Raising a lower bound one three-body moment at a time: 6 electrons in 6 orbitals of 2-azetidinone with its C2–C3 bond stretched to 1.70 Å

2-azetidinone (C₃H₅NO, SMILES O=C1CCN1, with its heavy atoms numbered from the left), with its C2–C3 bond stretched from 1.53 to 1.70 Å. Bond lengths in Å: O–C2 1.19; C2–N 1.34. We keep 6 electrons in 6 delocalized RHF/6-31G orbitals, named by their main parts, and freeze the other 32. Filled in the mean field: 1 = σ(C2–N) + σ(C2–C3), 2 = σ(C2–N) − σ(C2–C3), 3 = π(O–C2). Empty: 4 = π*(O–C2), 5 = σ*(C2–C3), 6 = σ*(C2–N).

Let a_p and b_p remove an up and a down electron from orbital p, and E_pq = a_p†a_q + b_p†b_q. Then H = Σ h_pq E_pq + ½ Σ (pq|rs) (E_pq E_rs − δ_qr E_ps) is defined by these rounded integrals, with h_pq = h_qp and (pq|rs) = (qp|rs) = (rs|pq). Any others are set to zero. That can drop small repulsion integrals. With that and the rounding, this H is only a model of the active space. Energies are in millihartree.
h11 = −3314, h22 = −2644, h33 = −2434, h44 = −2308, h55 = −2043, h66 = −2052, h12 = −32, h15 = −134, h16 = −213, h25 = 333, h26 = −6, h34 = 205, h56 = 31
(11|11) = 733, (11|22) = 468, (11|33) = 338, (11|44) = 479, (11|55) = 434, (11|66) = 678, (22|22) = 553, (22|33) = 322, (22|44) = 411, (22|55) = 540, (22|66) = 446, (33|33) = 612, (33|44) = 492, (33|55) = 351, (33|66) = 370, (44|44) = 533, (44|55) = 427, (44|66) = 498, (55|55) = 572, (55|66) = 426, (66|66) = 684
(12|12) = 80, (13|13) = 10, (14|14) = 31, (15|15) = 29, (16|16) = 143, (24|24) = 18, (25|25) = 139, (26|26) = 42, (34|34) = 136, (35|35) = 8, (36|36) = 9, (45|45) = 23, (46|46) = 35, (56|56) = 27
(11|12) = 84, (11|15) = 33, (11|25) = −90, (11|26) = −54, (11|34) = −97, (11|56) = 20, (22|12) = −58, (22|15) = 24, (22|16) = 41, (22|25) = −15, (22|26) = 15, (22|34) = −74, (22|56) = 17, (33|15) = 19, (33|16) = 58, (33|25) = −80, (33|26) = 27, (33|34) = 111, (33|56) = −42, (44|15) = 38, (44|16) = 68, (44|25) = −106, (44|26) = 9, (44|34) = −22, (44|56) = −16, (55|12) = −70, (55|15) = 27, (55|16) = 71, (55|25) = −11, (55|26) = 30, (55|34) = −62, (55|56) = 14, (66|12) = 85, (66|15) = 28, (66|25) = −106, (66|26) = −41, (66|34) = −85
(12|15) = −17, (12|16) = −45, (12|25) = −19, (12|26) = −24, (12|56) = −13, (13|14) = −16, (13|36) = 8, (13|45) = −9, (13|46) = −15, (14|24) = −11, (14|35) = −8, (14|36) = −13, (14|45) = 17, (14|46) = 24, (15|16) = 24, (15|25) = −41, (15|34) = −16, (15|56) = 9, (16|25) = −38, (16|26) = 53, (16|34) = −24, (23|24) = −10, (23|45) = 10, (24|35) = 9, (24|45) = −18, (24|46) = −8, (25|34) = 25, (25|56) = 24, (26|56) = −19, (34|56) = −17, (35|45) = −10, (36|46) = −15, (45|46) = 10

E₀ is the lowest energy of this finite-basis H for N↑ = 3 up and N↓ = 3 down electrons. Write u_p = a_p†a_p and d_p = b_p†b_p for the occupations. ⟨H⟩ is linear in the moments, the expectation values of normal-ordered products, which make up the reduced density matrices (RDMs). As H is real, we can take the state to be real, so that a product and its adjoint have the same moment. We also average every state over exchanging up and down, so that ⟨d1⟩ = ⟨u1⟩ and so on. Minimizing ⟨H⟩ over all values of the moments that meet a chosen set of necessary conditions is a semidefinite program, and gives a lower bound (the variational 2-RDM method, or bootstrap).

The N-representability conditions that we impose are:
- Sum rules: ⟨(N↑ − 3)X⟩ = ⟨(N↓ − 3)X⟩ = 0, where X is 1, a_p†a_q or b_p†b_q.
- Products of occupations have the moments of some probability distribution over determinants. Any other moment has the box bounds ±0.5.
- The square O†O has ⟨O†O⟩ ≥ 0 for every real combination O of the operators in a chosen basis, so that their moment matrix ⟨A†B⟩ is positive semidefinite. It has a block for each way of changing N↑ and N↓, up to exchanging them: a†a (with b†b and 1), a†b, aa, ba, a†a†, a†b†, a and a†. Complete blocks give the P (pair), Q (hole pair) and G (particle–hole) conditions.

This H is small enough to diagonalize, so we do that first. To make a trial state, we take the main kets of the exact lowest state, and optimize and round their amplitudes. This trial state, which we don't normalize, gives an upper bound. In its kets, pq creates the singlet pair a_p†b_q† + a_q†b_p†, and pp creates a_p†b_p†.
ψ = 500|11 22 33⟩ − 70|11 22 44⟩ − 53|11 33 55⟩ − 27|22 33 66⟩ − 17|11 22 34⟩ − 13|12 33 55⟩ + 12|12 33 66⟩ − 10|11 33 66⟩ + 8|11 23 45⟩ + 8|11 44 55⟩ + 7|16 25 33⟩ − 6|13 22 46⟩ − 6|22 33 44⟩ − 6|22 33 55⟩ − 5|11 33 44⟩ − 5|22 33 56⟩ − 4|12 33 44⟩ − 4|13 22 45⟩ + 4|22 44 66⟩ + 4|33 55 66⟩ + 3|11 25 33⟩ − 3|15 22 33⟩ − 2|11 22 55⟩ − 2|11 25 34⟩ − 2|11 25 44⟩ + 2|11 34 55⟩ + 2|12 44 55⟩ − 2|12 44 66⟩ − |11 26 44⟩ + |11 44 66⟩ − |12 33 56⟩ + |13 46 55⟩ + |15 22 34⟩ + |15 22 44⟩ − |16 25 44⟩ + |22 34 66⟩ − |23 45 66⟩
Its energy is U ≈ −10607.498, and its correlation energy, counted from its first ket, is 53. The orbitals hold 1.99, 1.97, 1.96, 0.04, 0.03 and 0.01 electrons. By the gap we mean U minus the lower bound, and by a gain or loss a rise or fall of the lower bound.

Let T be a product that moves one or two electrons, and let Π project on a pattern of occupations of some spin orbitals that T leaves alone, its spectators. The Cauchy–Schwarz inequality gives |⟨ΠT⟩| ≤ √(⟨ΠT†T⟩⟨ΠTT†⟩), which is the condition from a 2×2 moment matrix. For T = a1†a2, say, T†T = u2(1 − u1) and TT† = u1(1 − u2). So the right side has the probabilities of the determinants that ΠT acts on and leads to, and our distribution gives both. With one spectator for a T that moves two electrons, or two for a T that moves one, the left sides for all the patterns share a single new three-body moment z: the average of T times the spectators' occupations. Each confines z to an interval, and if the intervals don't meet, the minimizer is ruled out.

We start with these operators in the basis:
Complete blocks: a†a, a†b
The bound is then −10623.76.

At each step we add one three-body moment with its inequalities. A candidate's conflict is the highest lower end of its intervals minus the lowest upper end, which is never positive in a true state. We work it out for every new moment whose patterns can all occur. Where it is positive, we shortlist the moments with the largest conflicts, the best by a cheap score that uses ψ, and a few at random. We try each candidate by solving again, and keep the best. Those that we show or work through are picked afterwards: the winner, and a random sample of the others. Choices are made before rounding, and ties or very near ties are broken arbitrarily. Gains, losses and computed bounds follow from the rounded gaps, so a very small gain or loss shows as zero. Moments, matrix entries, weights and other diagnostics are each rounded from unrounded values, so they can disagree in the last digits, or show as zero when small. Numbers are computed in floating point unless they are called proved. Proved bounds are rounded outwards, and the windows between them come from the printed numbers, as do percentages. By the minimizer we mean the optimal moments, taken near their analytic centre if they aren't unique.

Step 1. The gap is 16.26. We try 18 candidates, and show 9.
The off-diagonal moments that lower the minimizer's energy most, relative to ψ, are ⟨a1†b1†b6a6⟩ = −0.087 (−0.054 in ψ; coefficient 286 in ⟨H⟩, counting every term with this moment), ⟨a2†b2†b5a5⟩ = −0.129 (−0.104 in ψ; coefficient 278 in ⟨H⟩), ⟨a2†b2†b6a6⟩ = −0.08 (−0.02 in ψ; coefficient 84 in ⟨H⟩) and ⟨a1†b1†b4a4⟩ = −0.09 (−0.01 in ψ; coefficient 62 in ⟨H⟩).
The minimizer's likeliest determinants, leaving out mirror images, have these probabilities (and in ψ): u1u2u3d1d2d3 0.97 (0.96), u1u4u5d1d4d5 0.0083 (0.0002), u4u5u6d4d5d6 0.0061 (0.0000), u1u2u4d1d2d4 0.0042 (0.019), u2u4u6d2d4d6 0.0014 (0.0001), u1u3u5d1d3d5 0.0012 (0.011), u1u2u3d1d2d4 0.0006 (0.0011).
(a) Take T = a2†b2†b5a5 and z = ⟨u4T⟩. The minimizer has ⟨T⟩ = −0.129 (−0.104 in ψ; coefficient 278 in ⟨H⟩).
For u4 = 1, |z| ≤ √(0.015 × 0.0068) = 0.010.
For u4 = 0, |⟨T⟩ − z| ≤ √(0.00168 × 0.97) = 0.040, so −0.169 ≤ z ≤ −0.089.
The conflict is 0.079, and adding z gains 3.01.
(b) Take T = a1†b4†b6a4 and z = ⟨u3T⟩. The minimizer has ⟨T⟩ = −0.00023 (−0.00042 in ψ; coefficient 96 in ⟨H⟩).
For u3 = 1, |z| ≤ √(0 × 0.0012) = 0.00000.
For u3 = 0, |⟨T⟩ − z| ≤ √(0 × 0) = 0.00000, so −0.00023 ≤ z ≤ −0.00023.
The conflict is 0.00023, and adding z gains 0.01.
Other candidates:
T | spectators | conflict | gain
a1†b1†b6a6 | u2 | 0.042 | 1.50
a1†b1†b6a6 | u3 | 0.077 | 1.83
a2†b2†b4a4 | u3 | 0.11 | 2.19
a2†b2†b6a6 | u5 | 0.068 | 1.41
a2†b3†b6a3 | u4 | 0.00024 | 0.01
a3†b3†b4a4 | u2 | 0.063 | 2.78
a3†b3†b5a5 | u4 | 0.12 | 1.47
We keep T = a2†b2†b5a5 with spectator u4.

Step 2. The gap is 13.25. We try 15 candidates, and show 8.
(a) Take T = a1†b1†b4a4 and z = ⟨u6T⟩. The minimizer has ⟨T⟩ = −0.085 (−0.01 in ψ; coefficient 62 in ⟨H⟩).
For u6 = 1, |z| ≤ √(0.0055 × 0) = 0.000.
For u6 = 0, |⟨T⟩ − z| ≤ √(0.00087 × 0.97) = 0.029, so −0.114 ≤ z ≤ −0.056.
The conflict is 0.056, and adding z gains 1.47.
(b) Take T = a2†b2†b6a6 and z = ⟨u5T⟩. The minimizer has ⟨T⟩ = −0.073 (−0.02 in ψ; coefficient 84 in ⟨H⟩).
For u5 = 1, |z| ≤ √(0.0048 × 0.00070) = 0.002.
For u5 = 0, |⟨T⟩ − z| ≤ √(0 × 0.98) = 0.000, so −0.073 ≤ z ≤ −0.073.
The conflict is 0.071, and adding z gains 1.08.
Other candidates:
T | spectators | conflict | gain
a1†b1†b4a4 | u3 | 0.060 | 1.56
a2†b2†b4a4 | u1 | 0.062 | 0.67
a2†b2†b4a4 | u3 | 0.062 | 1.00
a2†b2†b4a4 | u6 | 0.062 | 0.69
a1†b3†b2a3 | u4 | 0.00032 | 0.00
a2†b5†b3a3 | u5 | 0.00063 | 0.00
We keep T = a1†b1†b4a4 with spectator u3.

Step 3. The gap is 11.69. We try 15 candidates, and show 8.
Off the diagonal, the energy is lowered most by ⟨a1†b1†b6a6⟩ = −0.080 (−0.054 in ψ; coefficient 286 in ⟨H⟩), ⟨a2†b2†b6a6⟩ = −0.07 (−0.02 in ψ; coefficient 84 in ⟨H⟩), ⟨a2†b2†b5a5⟩ = −0.117 (−0.104 in ψ; coefficient 278 in ⟨H⟩) and ⟨a1†b1†b5a5⟩ = −0.06 (−0.01 in ψ; coefficient 58 in ⟨H⟩).
(a) Take T = a1†b1†b5a5 and z = ⟨u2T⟩. The minimizer has ⟨T⟩ = −0.059 (−0.01 in ψ; coefficient 58 in ⟨H⟩).
For u2 = 1, |z| ≤ √(0 × 0.98) = 0.000.
For u2 = 0, |⟨T⟩ − z| ≤ √(0.0033 × 0) = 0.000, so −0.059 ≤ z ≤ −0.059.
The conflict is 0.059, and adding z gains 0.55.
(b) Take T = a1†b1†b6a6 and z = ⟨u4T⟩. The minimizer has ⟨T⟩ = −0.080 (−0.054 in ψ; coefficient 286 in ⟨H⟩).
For u4 = 1, |z| ≤ √(0.0055 × 0.019) = 0.010.
For u4 = 0, |⟨T⟩ − z| ≤ √(0.00057 × 0.97) = 0.024, so −0.104 ≤ z ≤ −0.056.
The conflict is 0.046, and adding z gains 0.70.
Other candidates:
T | spectators | conflict | gain
a2†a5†a4a3 | d3 | 0.0028 | 0.31
a1†b1†b6a6 | u2 | 0.035 | 1.34
a1†b1†b6a6 | u3 | 0.027 | 0.42
a2†b2†b6a6 | u1 | 0.051 | 1.13
a2†b2†b6a6 | u5 | 0.072 | 1.28
a3†b3†b6a6 | u4 | 0.062 | 0.50
We keep T = a1†b1†b6a6 with spectator u2.

Step 4. The gap is 10.35. We try 16 candidates, and show 8.
The minimizer's likeliest determinants, leaving out mirror images, have these probabilities (and in ψ): u1u2u3d1d2d3 0.96 (0.96), u1u2u4d1d2d4 0.016 (0.019), u1u3u5d1d3d5 0.010 (0.011), u2u4u6d2d4d6 0.0025 (0.0001), u1u4u5d1d4d5 0.0017 (0.0002), u2u4u6d3d4d6 0.0008 (0.0000), u1u2u3d1d2d4 0.0008 (0.0011).
(a) Take T = a2†a5 and z = ⟨d4d5T⟩. The minimizer has ⟨T⟩ = 0.0091 (0.0062 in ψ; coefficient 1332 in ⟨H⟩), ⟨d4T⟩ = 0.0019 (0.0011 in ψ; coefficient −424 in ⟨H⟩) and ⟨d5T⟩ = −0.0011 (−0.00092 in ψ; coefficient −44 in ⟨H⟩).
For d4 = 1 and d5 = 1, |z| ≤ √(0.0033 × 0.00065) = 0.0015.
For d4 = 1 and d5 = 0, |⟨d4T⟩ − z| ≤ √(0.00021 × 0.020) = 0.0020, so −0.0001 ≤ z ≤ 0.0039.
For d4 = 0 and d5 = 1, |⟨d5T⟩ − z| ≤ √(0.012 × 0.0000052) = 0.0002, so −0.0013 ≤ z ≤ −0.0009.
For d4 = 0 and d5 = 0, |⟨T⟩ − ⟨d4T⟩ − ⟨d5T⟩ + z| ≤ √(0 × 0.96) = 0.0000, so −0.0083 ≤ z ≤ −0.0083.
The conflict is 0.0082, and adding z gains 0.02.
(b) Take T = a3†b3†b6a6 and z = ⟨u4T⟩. The minimizer has ⟨T⟩ = −0.058 (0.00 in ψ; coefficient 18 in ⟨H⟩).
For u4 = 1, |z| ≤ √(0.0032 × 0) = 0.000.
For u4 = 0, |⟨T⟩ − z| ≤ √(0 × 0.97) = 0.000, so −0.058 ≤ z ≤ −0.058.
The conflict is 0.058, and adding z gains 0.45.
Other candidates:
T | spectators | conflict | gain
a2†a5 | u4, d2 | 0.0081 | 0.00
a2†a5 | u4, d5 | 0.0082 | 0.00
a2†a5 | d3, d5 | 0.0082 | 0.01
a2†b2†b4a4 | u3 | 0.050 | 0.32
a3†b3†b5a5 | u2 | 0.045 | 0.32
a3†b3†b5a5 | u4 | 0.052 | 0.45
We keep T = a3†b3†b6a6 with spectator u4.

Step 5. The gap is 9.90. We try 18 candidates, and show 6.
Off the diagonal, the energy is lowered most by ⟨a2†b2†b5a5⟩ = −0.116 (−0.104 in ψ; coefficient 278 in ⟨H⟩), ⟨a1†b1†b6a6⟩ = −0.064 (−0.054 in ψ; coefficient 286 in ⟨H⟩), ⟨a3†b3†b4a4⟩ = −0.147 (−0.137 in ψ; coefficient 272 in ⟨H⟩) and ⟨a1†b1†b4a4⟩ = −0.045 (−0.011 in ψ; coefficient 62 in ⟨H⟩).
Take T = a2†b2†b4a4 and z = ⟨u5T⟩. The minimizer has ⟨T⟩ = −0.052 (−0.01 in ψ; coefficient 36 in ⟨H⟩).
For u5 = 1, |z| ≤ √(0.0016 × 0) = 0.000.
For u5 = 0, |⟨T⟩ − z| ≤ √(0.00029 × 0.96) = 0.017, so −0.069 ≤ z ≤ −0.035.
The conflict is 0.035, and adding z gains 0.31.
Other candidates:
T | spectators | conflict | gain
a2†a5 | u4, d2 | 0.0082 | 0.01
a2†a5 | d2, d3 | 0.0078 | 0.01
a3†a4 | d4, d5 | 0.012 | 0.02
a1†b2†b3a3 | d1 | 0.0011 | 0.01
a2†b2†b4a4 | u3 | 0.051 | 0.28
We keep T = a2†b2†b4a4 with spectator u5.

Step 6. The gap is 9.59. We try 17 candidates, and show 8.
(a) Take T = a2†a5 and z = ⟨u4d2T⟩. The minimizer has ⟨T⟩ = 0.0090 (0.0062 in ψ; coefficient 1332 in ⟨H⟩), ⟨d2T⟩ = 0.0098 (0.0069 in ψ; coefficient −60 in ⟨H⟩) and ⟨u4T⟩ = 0.0008 (0.00052 in ψ; coefficient −352 in ⟨H⟩).
For u4 = 1 and d2 = 1, |z| ≤ √(0.00098 × 0.0196) = 0.0044.
For u4 = 1 and d2 = 0, |⟨u4T⟩ − z| ≤ √(0.0020 × 0.00077) = 0.0012, so −0.0004 ≤ z ≤ 0.0020.
For u4 = 0 and d2 = 1, |⟨d2T⟩ − z| ≤ √(0 × 0.96) = 0.0000, so 0.0098 ≤ z ≤ 0.0098.
For u4 = 0 and d2 = 0, |⟨T⟩ − ⟨d2T⟩ − ⟨u4T⟩ + z| ≤ √(0.012 × 0) = 0.0000, so 0.0016 ≤ z ≤ 0.0016.
The conflict is 0.0082, and adding z gains 0.01.
(b) Take T = a3†b3†b5a5 and z = ⟨u4T⟩. The minimizer has ⟨T⟩ = −0.047 (0.00 in ψ; coefficient 16 in ⟨H⟩).
For u4 = 1, |z| ≤ √(0.0011 × 0) = 0.000.
For u4 = 0, |⟨T⟩ − z| ≤ √(0.00026 × 0.96) = 0.016, so −0.063 ≤ z ≤ −0.031.
The conflict is 0.031, and adding z gains 0.24.
Other candidates:
T | spectators | conflict | gain
a2†a5 | d2, d3 | 0.0077 | 0.01
a3†a4 | u5, d3 | 0.012 | 0.04
a3†a4 | d2, d4 | 0.027 | 0.01
a3†a4 | d4, d5 | 0.035 | 0.01
a3†b3†b5a5 | u2 | 0.025 | 0.17
a3†b4†b6a6 | u5 | 0.0054 | 0.12
We keep T = a3†b3†b5a5 with spectator u4.

Step 7. The gap is 9.35. We try 18 candidates, and show 11.
Off the diagonal, the energy is lowered most by ⟨a1†b1†b6a6⟩ = −0.066 (−0.054 in ψ; coefficient 286 in ⟨H⟩), ⟨a2†b2†b5a5⟩ = −0.115 (−0.104 in ψ; coefficient 278 in ⟨H⟩), ⟨a3†b3†b4a4⟩ = −0.146 (−0.137 in ψ; coefficient 272 in ⟨H⟩) and ⟨a2†b2†b6a6⟩ = −0.045 (−0.020 in ψ; coefficient 84 in ⟨H⟩).
The minimizer's likeliest determinants, leaving out mirror images, have these probabilities (and in ψ): u1u2u3d1d2d3 0.96 (0.96), u1u2u4d1d2d4 0.018 (0.019), u1u3u5d1d3d5 0.011 (0.011), u2u3u6d2d3d6 0.0018 (0.0028), u2u4u6d2d4d6 0.0018 (0.0001), u1u2u3d1d2d4 0.0009 (0.0011), u2u4u5d3d4d5 0.0006 (0.0000).
(a) Take T = a2†a5 and z = ⟨d4d5T⟩. The minimizer has ⟨T⟩ = 0.0090 (0.0062 in ψ; coefficient 1332 in ⟨H⟩), ⟨d4T⟩ = 0.0018 (0.0011 in ψ; coefficient −424 in ⟨H⟩) and ⟨d5T⟩ = −0.0011 (−0.00092 in ψ; coefficient −44 in ⟨H⟩).
For d4 = 1 and d5 = 1, |z| ≤ √(0.0023 × 0.00047) = 0.0010.
For d4 = 1 and d5 = 0, |⟨d4T⟩ − z| ≤ √(0.00046 × 0.0208) = 0.0031, so −0.0013 ≤ z ≤ 0.0049.
For d4 = 0 and d5 = 1, |⟨d5T⟩ − z| ≤ √(0.012 × 0.000065) = 0.0009, so −0.0020 ≤ z ≤ −0.0002.
For d4 = 0 and d5 = 0, |⟨T⟩ − ⟨d4T⟩ − ⟨d5T⟩ + z| ≤ √(0 × 0.96) = 0.0000, so −0.0083 ≤ z ≤ −0.0083.
The conflict is 0.0073, and adding z gains 0.01.
(b) Take T = a3†b3†b6a5 and z = ⟨u6T⟩. The minimizer has ⟨T⟩ = 0.0188 (0.000 in ψ; coefficient 0 in ⟨H⟩).
For u6 = 1, |z| ≤ √(0.00080 × 0) = 0.0000.
For u6 = 0, |⟨T⟩ − z| ≤ √(0 × 0.96) = 0.0000, so 0.0188 ≤ z ≤ 0.0188.
The conflict is 0.0188, and adding z gains 0.01.
Other candidates:
T | spectators | conflict | gain
a2†a5 | u3, d5 | 0.0084 | 0.00
a2†a5 | u4, d2 | 0.0081 | 0.00
a1†a2†a6a5 | d2 | 0.016 | 0.01
a1†b1†b6a6 | u4 | 0.017 | 0.15
a1†b2†b4a4 | u6 | 0.0061 | 0.01
a1†b2†b6a6 | u4 | 0.014 | 0.00
a2†b2†b6a6 | u3 | 0.023 | 0.14
a3†b3†b6a5 | d5 | 0.019 | 0.01
a1†b6†b3a3 | u5 | 0.00048 | 0.00
We keep T = a1†b1†b6a6 with spectator u4.

Step 8. The gap is 9.20. We try 16 candidates, and show 9.
(a) Take T = a1†b1†b5a5 and z = ⟨u2T⟩. The minimizer has ⟨T⟩ = −0.046 (−0.012 in ψ; coefficient 58 in ⟨H⟩).
For u2 = 1, |z| ≤ √(0.00060 × 0.98) = 0.024.
For u2 = 0, |⟨T⟩ − z| ≤ √(0.0015 × 0.00054) = 0.001, so −0.047 ≤ z ≤ −0.045.
The conflict is 0.021, and adding z gains 0.23.
(b) Take T = a1†b3†b4a6 and z = ⟨u4T⟩. The minimizer has ⟨T⟩ = 0.0166 (0.012 in ψ; coefficient −96 in ⟨H⟩).
For u4 = 1, |z| ≤ √(0.0015 × 0.00138) = 0.0014.
For u4 = 0, |⟨T⟩ − z| ≤ √(0 × 0.97) = 0.0000, so 0.0166 ≤ z ≤ 0.0166.
The conflict is 0.0152, and adding z gains 0.00.
Other candidates:
T | spectators | conflict | gain
a1†a2 | u6, d3 | 0.0022 | 0.16
a2†a5 | u4, d2 | 0.0081 | 0.00
a2†a5 | u4, d5 | 0.0080 | 0.00
a2†a5 | d4, d5 | 0.0072 | 0.01
a1†b1†b5a5 | u4 | 0.019 | 0.10
a1†b2†b4a4 | d5 | 0.015 | 0.08
a1†b2†b5a6 | u2 | 0.012 | 0.01
We keep T = a1†b1†b5a5 with spectator u2.

Step 9. The gap is 8.97. We try 16 candidates, and show 8.
Off the diagonal, the energy is lowered most by ⟨a1†b1†b6a6⟩ = −0.066 (−0.054 in ψ; coefficient 286 in ⟨H⟩), ⟨a2†b2†b5a5⟩ = −0.114 (−0.104 in ψ; coefficient 278 in ⟨H⟩), ⟨a3†b3†b4a4⟩ = −0.146 (−0.137 in ψ; coefficient 272 in ⟨H⟩) and ⟨a2†b2†b6a6⟩ = −0.045 (−0.020 in ψ; coefficient 84 in ⟨H⟩).
(a) Take T = a2†a5 and z = ⟨u3d5T⟩. The minimizer has ⟨T⟩ = 0.0081 (0.0062 in ψ; coefficient 1332 in ⟨H⟩), ⟨u3T⟩ = 0.0071 (0.0056 in ψ; coefficient −320 in ⟨H⟩) and ⟨d5T⟩ = −0.0012 (−0.00092 in ψ; coefficient −44 in ⟨H⟩).
For u3 = 1 and d5 = 1, |z| ≤ √(0.013 × 0.000010) = 0.0004.
For u3 = 1 and d5 = 0, |⟨u3T⟩ − z| ≤ √(0 × 0.96) = 0.0000, so 0.0071 ≤ z ≤ 0.0071.
For u3 = 0 and d5 = 1, |⟨d5T⟩ − z| ≤ √(0.0017 × 0.00018) = 0.0006, so −0.0018 ≤ z ≤ −0.0006.
For u3 = 0 and d5 = 0, |⟨T⟩ − ⟨u3T⟩ − ⟨d5T⟩ + z| ≤ √(0.00078 × 0.0203) = 0.0040, so −0.0062 ≤ z ≤ 0.0018.
The conflict is 0.0077, and adding z gains 0.00.
(b) Take T = a2†b2†b6a6 and z = ⟨u4T⟩. The minimizer has ⟨T⟩ = −0.0451 (−0.020 in ψ; coefficient 84 in ⟨H⟩).
For u4 = 1, |z| ≤ √(0.00190 × 0.0210) = 0.0063.
For u4 = 0, |⟨T⟩ − z| ≤ √(0.000466 × 0.958) = 0.0211, so −0.0662 ≤ z ≤ −0.0240.
The conflict is 0.0177, and adding z gains 0.13.
Other candidates:
T | spectators | conflict | gain
a2†a5 | u4, d2 | 0.0075 | 0.00
a2†a5 | d4, d5 | 0.0072 | 0.01
a1†b1†b5a5 | u4 | 0.025 | 0.05
a1†b2†b5a5 | u3 | 0.020 | 0.02
a1†b2†b6a6 | u4 | 0.013 | 0.01
a1†b4†b5a3 | u2 | 0.0030 | 0.07
We keep T = a2†b2†b6a6 with spectator u4.

Step 10. The gap is 8.84. We try 18 candidates, and show 7.
The minimizer's likeliest determinants, leaving out mirror images, have these probabilities (and in ψ): u1u2u3d1d2d3 0.96 (0.96), u1u2u4d1d2d4 0.017 (0.019), u1u3u5d1d3d5 0.011 (0.011), u2u3u6d2d3d6 0.0026 (0.0028), u1u2u3d1d2d4 0.0014 (0.0011), u1u4u5d1d4d5 0.0012 (0.0002), u3u5u6d3d5d6 0.0009 (0.0001).
(a) Take T = a1†a2 and z = ⟨u5u6T⟩. The minimizer has ⟨T⟩ = 0.00324 (0.0020 in ψ; coefficient −128 in ⟨H⟩), ⟨u5T⟩ = 0.00398 (0.0034 in ψ; coefficient −116 in ⟨H⟩) and ⟨u6T⟩ = −0.00182 (−0.00172 in ψ; coefficient 128 in ⟨H⟩).
For u5 = 1 and u6 = 1, |z| ≤ √(0.0000029 × 0.00052) = 0.00004.
For u5 = 1 and u6 = 0, |⟨u5T⟩ − z| ≤ √(0.001124 × 0.01255) = 0.00376, so 0.00022 ≤ z ≤ 0.00774.
For u5 = 0 and u6 = 1, |⟨u6T⟩ − z| ≤ √(0.00379 × 0.000508) = 0.00139, so −0.00321 ≤ z ≤ −0.00043.
For u5 = 0 and u6 = 0, |⟨T⟩ − ⟨u5T⟩ − ⟨u6T⟩ + z| ≤ √(0.00040 × 0) = 0.00000, so −0.00108 ≤ z ≤ −0.00108.
The conflict is 0.00130, and adding z gains 0.18.
(b) Take T = a2†a5 and z = ⟨u4d5T⟩. The minimizer has ⟨T⟩ = 0.0083 (0.0062 in ψ; coefficient 1332 in ⟨H⟩), ⟨u4T⟩ = 0.0009 (0.00052 in ψ; coefficient −352 in ⟨H⟩) and ⟨d5T⟩ = −0.0011 (−0.00092 in ψ; coefficient −44 in ⟨H⟩).
For u4 = 1 and d5 = 1, |z| ≤ √(0.0023 × 0.00030) = 0.0008.
For u4 = 1 and d5 = 0, |⟨u4T⟩ − z| ≤ √(0.00066 × 0.0207) = 0.0037, so −0.0028 ≤ z ≤ 0.0046.
For u4 = 0 and d5 = 1, |⟨d5T⟩ − z| ≤ √(0.012 × 0) = 0.0000, so −0.0011 ≤ z ≤ −0.0011.
For u4 = 0 and d5 = 0, |⟨T⟩ − ⟨u4T⟩ − ⟨d5T⟩ + z| ≤ √(0 × 0.96) = 0.0000, so −0.0085 ≤ z ≤ −0.0085.
The conflict is 0.0077, and adding z gains 0.00.
Other candidates:
T | spectators | conflict | gain
a2†a5 | u4, d2 | 0.0075 | 0.00
a2†a5 | d2, d3 | 0.0072 | 0.00
a2†a5 | d4, d5 | 0.0071 | 0.01
a1†b2†b4a4 | d1 | 0.022 | 0.10
a3†b3†b6a5 | u2 | 0.018 | 0.03
We keep T = a1†a2 with spectators u5 and u6.

Step 11. The gap is 8.66. We try 16 candidates, and show 11.
Off the diagonal, the energy is lowered most by ⟨a1†b1†b6a6⟩ = −0.065 (−0.054 in ψ; coefficient 286 in ⟨H⟩), ⟨a2†b2†b5a5⟩ = −0.114 (−0.104 in ψ; coefficient 278 in ⟨H⟩), ⟨a3†b3†b4a4⟩ = −0.147 (−0.137 in ψ; coefficient 272 in ⟨H⟩) and ⟨a3†a4⟩ = −0.0310 (−0.0285 in ψ; coefficient 820 in ⟨H⟩).
(a) Take T = a1†b2†b4a4 and z = ⟨u3T⟩. The minimizer has ⟨T⟩ = 0.039 (0.008 in ψ; coefficient −44 in ⟨H⟩).
For u3 = 1, |z| ≤ √(0.00027 × 0.96) = 0.016.
For u3 = 0, |⟨T⟩ − z| ≤ √(0.0015 × 0) = 0.000, so 0.039 ≤ z ≤ 0.039.
The conflict is 0.023, and adding z gains 0.14.
(b) Take T = a1†b2†b4a4 and z = ⟨u6T⟩. The minimizer has ⟨T⟩ = 0.0388 (0.008 in ψ; coefficient −44 in ⟨H⟩).
For u6 = 1, |z| ≤ √(0.0013 × 0) = 0.0000.
For u6 = 0, |⟨T⟩ − z| ≤ √(0.000515 × 0.958) = 0.0222, so 0.0166 ≤ z ≤ 0.0610.
The conflict is 0.0166, and adding z gains 0.09.
Other candidates:
T | spectators | conflict | gain
a2†a5 | u3, d5 | 0.0069 | 0.01
a2†a5 | u4, d2 | 0.0070 | 0.01
a2†a5 | d4, d5 | 0.0064 | 0.01
a1†b1†b6a5 | u6 | 0.015 | 0.06
a1†b2†b4a4 | d1 | 0.018 | 0.10
a1†b2†b6a6 | d1 | 0.016 | 0.04
a1†b3†b6a4 | u6 | 0.017 | 0.06
a1†b4†b5a4 | d1 | 0.00036 | 0.01
a1†b5†b6a5 | u6 | 0.00021 | 0.01
We keep T = a1†b2†b4a4 with spectator u3.

With 11 three-body moments, the bound is −10616.02 and the gap is 8.52. We stop here, because our limited search finds no candidate that gains much, though a wider one might. This is what each of the earlier moments is now worth:
T | spectators | gain when added | loss if removed now
a2†b2†b5a5 | u4 | 3.01 | 0.38
a1†b1†b4a4 | u3 | 1.56 | 0.89
a1†b1†b6a6 | u2 | 1.34 | 0.52
a3†b3†b6a6 | u4 | 0.45 | 0.21
a2†b2†b4a4 | u5 | 0.31 | 0.41
a3†b3†b5a5 | u4 | 0.24 | 0.31
a1†b1†b6a6 | u4 | 0.15 | 0.07
a1†b1†b5a5 | u2 | 0.23 | 0.32
a2†b2†b6a6 | u4 | 0.13 | 0.25
a1†a2 | u5, u6 | 0.18 | 0.21
For comparison, complete P, Q and G conditions with our distribution over determinants but none of these inequalities would leave a gap of 5.00. Adding the T1 and T2 conditions as well, ⟨O†O + OO†⟩ ≥ 0 for every cubic O, would leave 0.294.

The sum-of-squares certificate for the conditions that we chose, rounded to rational numbers and verified in exact arithmetic, proves E₀ ≥ −10616.03.

With the trial state, we have proved −10616.03 ≤ E₀ ≤ −10607.49, a window of 8.54, or 16% of ψ's correlation energy. Our earlier diagonalization gave E₀ ≈ −10607.74, so the lower bound is off by 8.29 and the upper by 0.25.